Diamagnetism and the Landau bound combined

(a) A particle in the plane has H = Π² + V, where Π = p − A and ħ = 2m = 1. The field curl A is B = 3r/4 + 4, and V = 3r² + r. Enclose its lowest energy E₀ over all angular momenta.
(b) As in (a), with B = 3r + 4.
(c) As in (a), with B = 6r + 4.

Bounds are rounded outwards (lower ones down, upper ones up). Gaps and percentages come from the rounded numbers as printed.

(a) As [Π₁, Π₂] = iB, Π² − B is a square. By the diamagnetic inequality also Π² ≥ div W − W² for any radial field W, with div W = W′ + W/r. Mixing them in shares θ and 1 − θ gives H ≥ U = V + θB + (1 − θ)(div W − W²).

θ = 1 has U = 3r² + 7r/4 + 4, and so E₀ ≥ 4.

θ = 0 with W = 8r/5 + 1/5 has
  U = 3r² + r + (−64r²/25 − 16r/25 + 79/25 + 1/(5r)) = 11r²/25 + 9r/25 + 79/25 + 1/(5r)
  r(U − 23/6) = 11r³/25 + 9r²/25 − 101r/150 + 1/5 = (r − 1/2)²(11r/25 + 4/5) + r/60 ≥ 0
so E₀ ≥ 23/6 > 3.833.

θ = 3/4 with W = 10r/3 + 1/3 has
  U = 3r² + r + (3/4)(3r/4 + 4) + (1/4)(−100r²/9 − 20r/9 + 59/9 + 1/(3r)) = 2r²/9 + 145r/144 + 167/36 + 1/(12r)
  r(U − 31/6) = 2r³/9 + 145r²/144 − 19r/36 + 1/12 = (361/432)(r − 6/19)² + 2r³/9 + 37r²/216 ≥ 0
so E₀ ≥ 31/6 > 5.166.

Upper bound. Take A azimuthal, of size r²/4 + 2r. Radial states see the potential r⁴/16 + r³ + 7r² + r. The state ψ = e^(−a²r²/2) has ⟨rⁿ⁺²⟩/⟨rⁿ⟩ = (n + 2)/(2a²) and ⟨r⟩ = √π/(2a), and kinetic energy a². So ⟨H⟩ = a² + 1/(8a⁴) + 3√π/(4a³) + 7/a² + √π/(2a), which has a minimum near a = 1.73, and a = 5/3 gives E₀ ≤ 25/9 + 81/5000 + 81√π/500 + 63/25 + 3√π/10 < 6.133.

So 5.166 ≤ E₀ ≤ 6.133, a gap of 21% of ⟨Π²⟩ (4.60). Numerically (uncertified) E₀ ≈ 6.1146. On the same scale the lower bounds 4.000, 3.833 and 5.166 miss it by 46%, 50% and 21%, and the upper by 0.40%.

(b) θ = 1 has U = 3r² + 4r + 4, and so E₀ ≥ 4.

θ = 0 with W = 3r/2 + 1/4 has
  U = 3r² + r + (−9r²/4 − 3r/4 + 47/16 + 1/(4r)) = 3r²/4 + r/4 + 47/16 + 1/(4r)
  r(U − 15/4) = 3r³/4 + r²/4 − 13r/16 + 1/4 = (r − 1/2)²(3r/4 + 1) ≥ 0
so E₀ ≥ 15/4 = 3.75.

θ = 3/4 with W = 10r/3 + 2/3 has
  U = 3r² + r + (3/4)(3r + 4) + (1/4)(−100r²/9 − 40r/9 + 56/9 + 2/(3r)) = 2r²/9 + 77r/36 + 41/9 + 1/(6r)
  r(U − 23/4) = 2r³/9 + 77r²/36 − 43r/36 + 1/6 = (r − 1/4)²(2r/9 + 23/12) + (1/3)(r − 3/8)² ≥ 0
so E₀ ≥ 23/4 = 5.75.

Upper bound. Take A azimuthal, of size r² + 2r. Radial states see the potential r⁴ + 4r³ + 7r² + r. The state ψ = e^(−a²r²/2) has ⟨rⁿ⁺²⟩/⟨rⁿ⟩ = (n + 2)/(2a²) and ⟨r⟩ = √π/(2a), and kinetic energy a². So ⟨H⟩ = a² + 2/a⁴ + 3√π/a³ + 7/a² + √π/(2a), which has a minimum near a = 1.90, and a = 11/6 gives E₀ ≤ 121/36 + 2592/14641 + 648√π/1331 + 252/121 + 3√π/11 < 6.97.

So 5.75 ≤ E₀ ≤ 6.97, a gap of 22% of ⟨Π²⟩ (5.64). Numerically (uncertified) E₀ ≈ 6.940. On the same scale the lower bounds 4.00, 3.75 and 5.75 miss it by 52%, 57% and 21%, and the upper by 0.53%.

(c) θ = 1 has U = 3r² + 7r + 4, and so E₀ ≥ 4.

θ = 0 with W = 5r/3 + 1/3 has
  U = 3r² + r + (−25r²/9 − 10r/9 + 29/9 + 1/(3r)) = 2r²/9 − r/9 + 29/9 + 1/(3r)
  r(U − 11/3) = 2r³/9 − r²/9 − 4r/9 + 1/3 = (r − 1)²(2r/9 + 1/3) ≥ 0
so E₀ ≥ 11/3 > 3.666.

θ = 3/4 with W = 3r + 1 has
  U = 3r² + r + (3/4)(6r + 4) + (1/4)(−9r² − 6r + 5 + 1/r) = 3r²/4 + 4r + 17/4 + 1/(4r)
  r(U − 25/4) = 3r³/4 + 4r² − 2r + 1/4 = 4(r − 1/4)² + 3r³/4 ≥ 0
so E₀ ≥ 25/4 = 6.25.

Upper bound. Take A azimuthal, of size 2r² + 2r. Radial states see the potential 4r⁴ + 8r³ + 7r² + r. The state ψ = e^(−a²r²/2) has ⟨rⁿ⁺²⟩/⟨rⁿ⟩ = (n + 2)/(2a²) and ⟨r⟩ = √π/(2a), and kinetic energy a². So ⟨H⟩ = a² + 8/a⁴ + 6√π/a³ + 7/a² + √π/(2a), which has a minimum near a = 2.09, and a = 2 gives E₀ ≤ 4 + 1/2 + 3√π/4 + 7/4 + √π/4 = 25/4 + √π < 8.023.

So 6.250 ≤ E₀ ≤ 8.023, a gap of 26% of ⟨Π²⟩ (6.85). Numerically (uncertified) E₀ ≈ 7.9630. On the same scale the lower bounds 4.000, 3.666 and 6.250 miss it by 58%, 63% and 25%, and the upper by 0.88%.